Density-matrix bounds for HGeP as the Ge–H bond stretches, (8e, 8o)

The model geometry is linear, with these bond lengths in Å: Ge–P 2.00; Ge–H 1.53. From there Ge–H is set to r = 1.3, 1.53, 1.8, 2.2, 2.6, 3.1 and 3.8 Å, the pieces moving rigidly. At each point H is the Coulomb Hamiltonian of 8 electrons in the 8 natural orbitals of a ¹A₁ CASSCF/def2-SVP solution, with 20 inner orbitals (11 a₁, 1 a₂, 4 b₁, 4 b₂) kept full. This finite model is defined by its integrals in double precision, and its lower bounds say nothing about the continuum.

Orbitals at 1.53 Å (C2v labels; main atomic weights):
1 (a₁): σ(Ge–H); Ge 4s 44%, H 1s 35%
2 (a₁): σ(Ge–P); P 3p 47%, Ge 4p 26%
3 (b₁), 4 (b₂): π(Ge–P); P 3p 57%, Ge 4p 42%
5 (b₁), 6 (b₂): π*(Ge–P); Ge 4p 57%, P 3p 43%
7 (a₁): σ*(Ge–P, Ge–H); Ge 4s 39%, P 3p 28%, H 1s 27%
8 (a₁): σ*(Ge–P, Ge–H); Ge 4p 46%, H 1s 21%, non-valence 10%

E(r) is H's lowest singlet eigenvalue, in millihartree (mEh) from −2416.243 hartree. The correlation energy will mean its depth below the restricted Hartree–Fock solution of H that is reached from Φ, the closed-shell determinant of these orbitals with most weight in that state. How do the lower bounds hold up along this path, and do MP2 or coupled cluster fall below them?

Energy bounds are rounded outwards (lower ones down, upper ones up), and MP2, CCSD and CCSD(T) energies towards E. The bounds' gaps, and the percentages that follow, come from the printed numbers.

⟨H⟩ is linear in the one- and two-electron density matrices (the moments), so its minimum under conditions that every state obeys is a lower bound, here certified in interval arithmetic. The minimizing moments are called the optimum. With annihilators a, occupations n = a†a and their total N, ⟨B†B⟩ ≥ 0 for any linear combination B of monomials aa (D), a†a† (Q) or a†a (G). For aaa (T1) or a†aa (T2), the three-electron terms cancel in ⟨B†B + BB†⟩ ≥ 0. The moments are spin-invariant, and obey the sum rules ⟨X(N − 8)⟩ = ⟨XS_z⟩ = 0 for X = 1 or a†a.

Full CI gives the trial state Ψ (¹A₁), which is numerically exact, so the gaps below are the lower bounds' own slack.
r | natural occupations | weight of Φ | correlation energy | E ≤
1.3 Å | 1.98 1.96 1.91 1.91 0.10 0.10 0.05 0.01 | 0.88 | 96.6 | −75.448
1.53 Å | 1.97 1.95 1.91 1.91 0.09 0.09 0.06 0.01 | 0.88 | 101 | −101.541
1.8 Å | 1.96 1.93 1.91 1.91 0.09 0.09 0.09 0.02 | 0.87 | 109 | −88.655
2.2 Å | 1.95 1.91 1.91 1.84 0.18 0.09 0.09 0.02 | 0.82 | 126 | −51.936
2.6 Å | 1.95 1.91 1.91 1.67 0.35 0.09 0.09 0.02 | 0.74 | 151 | −23.930
3.1 Å | 1.94 1.91 1.91 1.42 0.60 0.09 0.09 0.02 | 0.63 | 188 | −7.218
3.8 Å | 1.94 1.92 1.92 1.18 0.84 0.09 0.09 0.02 | 0.52 | 233 | −1.065

Lower bounds, with each gap as a share of the correlation energy:
r | DQ | DQG | DQG+T1 | DQG+T1+T2
1.3 Å | −529 (470%) | −87.06 (12%) | −80.62 (5.4%) | −76.392 (0.98%)
1.53 Å | −596 (490%) | −114.50 (13%) | −107.25 (5.7%) | −102.540 (0.99%)
1.8 Å | −640 (506%) | −103.19 (13%) | −95.15 (6.0%) | −89.747 (1.0%)
2.2 Å | −670 (491%) | −69.33 (14%) | −59.94 (6.4%) | −53.216 (1.0%)
2.6 Å | −687 (439%) | −44.7 (14%) | −33.66 (6.4%) | −25.435 (1.0%)
3.1 Å | −709 (373%) | −31.4 (13%) | −18.70 (6.1%) | −8.874 (0.88%)
3.8 Å | −729 (312%) | −27.0 (11%) | −13.77 (5.5%) | −2.749 (0.72%)
mean seconds | 0.07 | 0.1 | 0.3 | 1.9

Next is the DQG optimum, uncertified. An eigenvalue is the least value of a condition's mean square over B with coefficients of norm 1 (– if above −10⁻⁵). At 3.1 Å and 3.8 Å another singlet is so close that the optimum may resemble a mixture of states.
r | DQG gap | largest difference from Ψ's occupations | T1 eigenvalue | T2 eigenvalue | gap closed by T1
1.3 Å | 11.612 | 0.014 | −0.0093 | −0.013 | 55%
1.53 Å | 12.959 | 0.016 | −0.012 | −0.016 | 56%
1.8 Å | 14.535 | 0.017 | −0.016 | −0.020 | 55%
2.2 Å | 17.394 | 0.041 | −0.022 | −0.025 | 54%
2.6 Å | 20.77 | 0.082 | −0.027 | −0.030 | 53%
3.1 Å | 24.182 | 0.13 | −0.032 | −0.034 | 53%
3.8 Å | 25.935 | 0.13 | −0.036 | −0.037 | 51%

At 1.53 Å, Ψ has the leading weights |22220000⟩ 0.878, |22022000⟩ 0.022, |22200200⟩ 0.022 (digits are occupations of that point's natural orbitals, in order). The DQG optimum violates T2, for example on orbitals 1 [σ(Ge–H)], 3, 4 [π(Ge–P)] and 5, 6 [π*(Ge–P)]. Take B₁ = a†₅↑a₄↑a₁↑, B₂ = a†₁↓a₆↓a₃↑ and B₃ = a†₃↓a₆↓a₁↑, with {B₁†, B₂} = 0 (braces are anticommutators).
rounded mean of | Ψ | DQG
{B₁†, B₁} = n₁↑n₄↑(1−n₅↑) + (1−n₁↑)(1−n₄↑)n₅↑ = n₅↑ + n₁↑n₄↑ − n₁↑n₅↑ − n₄↑n₅↑ | 0.9041 | 0.9013
{B₂†, B₂} = (1−n₁↓)n₃↑n₆↓ + n₁↓(1−n₃↑)(1−n₆↓) | 0.0350 | 0.0415
{B₃†, B₃} = n₁↑(1−n₃↓)n₆↓ + (1−n₁↑)n₃↓(1−n₆↓) | 0.0165 | 0.0042
{B₁†, B₃} = −[n₁↑ + (1−n₁↑)]a†₃↓a†₄↑a₆↓a₅↑ = −a†₃↓a†₄↑a₆↓a₅↑ | −0.0479 | −0.0619
{B₂†, B₃} = −[n₆↓ + (1−n₆↓)]a†₃↑a†₃↓a₁↓a₁↑ = −a†₃↑a†₃↓a₁↓a₁↑ | −0.0053 | −0.0116
For B = B₁ + 3B₂ + 10B₃, the last column gives ⟨B†B + BB†⟩ = 0.9013 + 9×0.0415 + 100×0.0042 − 20×0.0619 − 60×0.0116 = −0.2392, against 1.5931 in Ψ. Alone, this 3×3 block gives E ≥ −114.48, closing 0.2% of the gap.

That optimum also violates T1, for example on orbitals 1 [σ(Ge–H)], 3 [π(Ge–P)] and 5 [π*(Ge–P)]. Take B₁ = a₅↑a₁↓a₁↑ and B₂ = a₅↑a₃↓a₃↑.
rounded mean of | Ψ | DQG
{B₁†, B₁} = n₁↑n₁↓n₅↑ + (1−n₁↑)(1−n₁↓)(1−n₅↑) = 1 − n₁↑ − n₁↓ − n₅↑ + n₁↑n₁↓ + n₁↑n₅↑ + n₁↓n₅↑ | 0.0491 | 0.0445
{B₂†, B₂} = n₃↑n₃↓n₅↑ + (1−n₃↑)(1−n₃↓)(1−n₅↑) | 0.0028 | 0.0003
{B₁†, B₂} = [n₅↑ + (1−n₅↑)]a†₁↑a†₁↓a₃↓a₃↑ = a†₁↑a†₁↓a₃↓a₃↑ | 0.0053 | 0.0116
In the last column the cross term's size exceeds the Cauchy–Schwarz limit √(0.0445×0.0003) = 0.0037. For B = B₁ − 3B₂, ⟨B†B + BB†⟩ = 0.0445 + 9×0.0003 − 6×0.0116 = −0.0224, against 0.0425 in Ψ. Alone, this 2×2 block gains next to nothing.

At 3.8 Å, where the DQG gap is largest in mEh, Ψ has the leading weights |22220000⟩ 0.516, |22202000⟩ 0.366, |21120110⟩ 0.011. The DQG optimum violates T2, for example on orbitals 2 [π(Ge–P)] and 6, 7 [π*(Ge–P)]. For B = a†₇↑a₆↑a₂↑, {B†, B} = n₂↑n₆↑(1−n₇↑) + (1−n₂↑)(1−n₆↑)n₇↑ = n₇↑ + n₂↑n₆↑ − n₂↑n₇↑ − n₆↑n₇↑ has the mean 0.009 in Ψ, but −0.012 in that optimum. Alone, this inequality gives E ≥ −26.5, closing 1.9% of the gap.

That optimum also violates T1, for example on orbitals 2 [π(Ge–P)] and 6 [π*(Ge–P)]. For B = a₆↑a₂↓a₂↑, {B†, B} = n₂↑n₂↓n₆↑ + (1−n₂↑)(1−n₂↓)(1−n₆↑) = 1 − n₂↑ − n₂↓ − n₆↑ + n₂↑n₂↓ + n₂↑n₆↑ + n₂↓n₆↑ has the mean 0.005 in Ψ, but −0.017 in that optimum. Alone, this inequality gives E ≥ −26.7, closing 1.2% of the gap.

MP2, CCSD (iterated from the CISD amplitudes) and CCSD(T) are floating-point values for the same H, on the restricted Hartree–Fock solution that Φ relaxes to. A value below a lower bound is marked with the first rung that shows it. A ? means that the printed bounds do not decide. Unmarked values lie above E.
r | HOMO–LUMO gap (hartree) | MP2 | CCSD | CCSD(T)
1.3 Å | 0.41 | −61.1 | −73.3 | −74.04
1.53 Å | 0.41 | −86.0 | −99.2 | −100.07
1.8 Å | 0.41 | −70.4 | −85.8 | −87.06
2.2 Å | 0.34 | −25.8 | −47.8 | −50.13
2.6 Å | 0.28 | 14.9 | −17.7 | −22.25
3.1 Å | 0.23 | 48.5 | 2.2 | −7.261 ?
3.8 Å | 0.16 | 59.9 | 11.4 | −5.9 < DQG+T1+T2
CCSD(T) is below this H's exact energy at 3.8 Å, by at least −2.749 − (−5.9) = 3.151 mEh (1.4% of the correlation energy).

One point's lower bound and another's upper bound enclose E(3.8 Å) − E(1.53 Å), which the trial energies put at 100.476.
conditions | at least | at most | width over that
DQG | −27.0 − (−101.541) = 74.541 | −1.065 − (−114.50) = 113.435 | 39%
DQG+T1 | −13.77 − (−101.541) = 87.771 | −1.065 − (−107.25) = 106.185 | 18%
DQG+T1+T2 | −2.749 − (−101.541) = 98.792 | −1.065 − (−102.540) = 101.475 | 2.7%
DQG+T1 proves that 1.53 Å is the lowest of these points in this orbital space, whereas DQG cannot rule out 1.8 Å.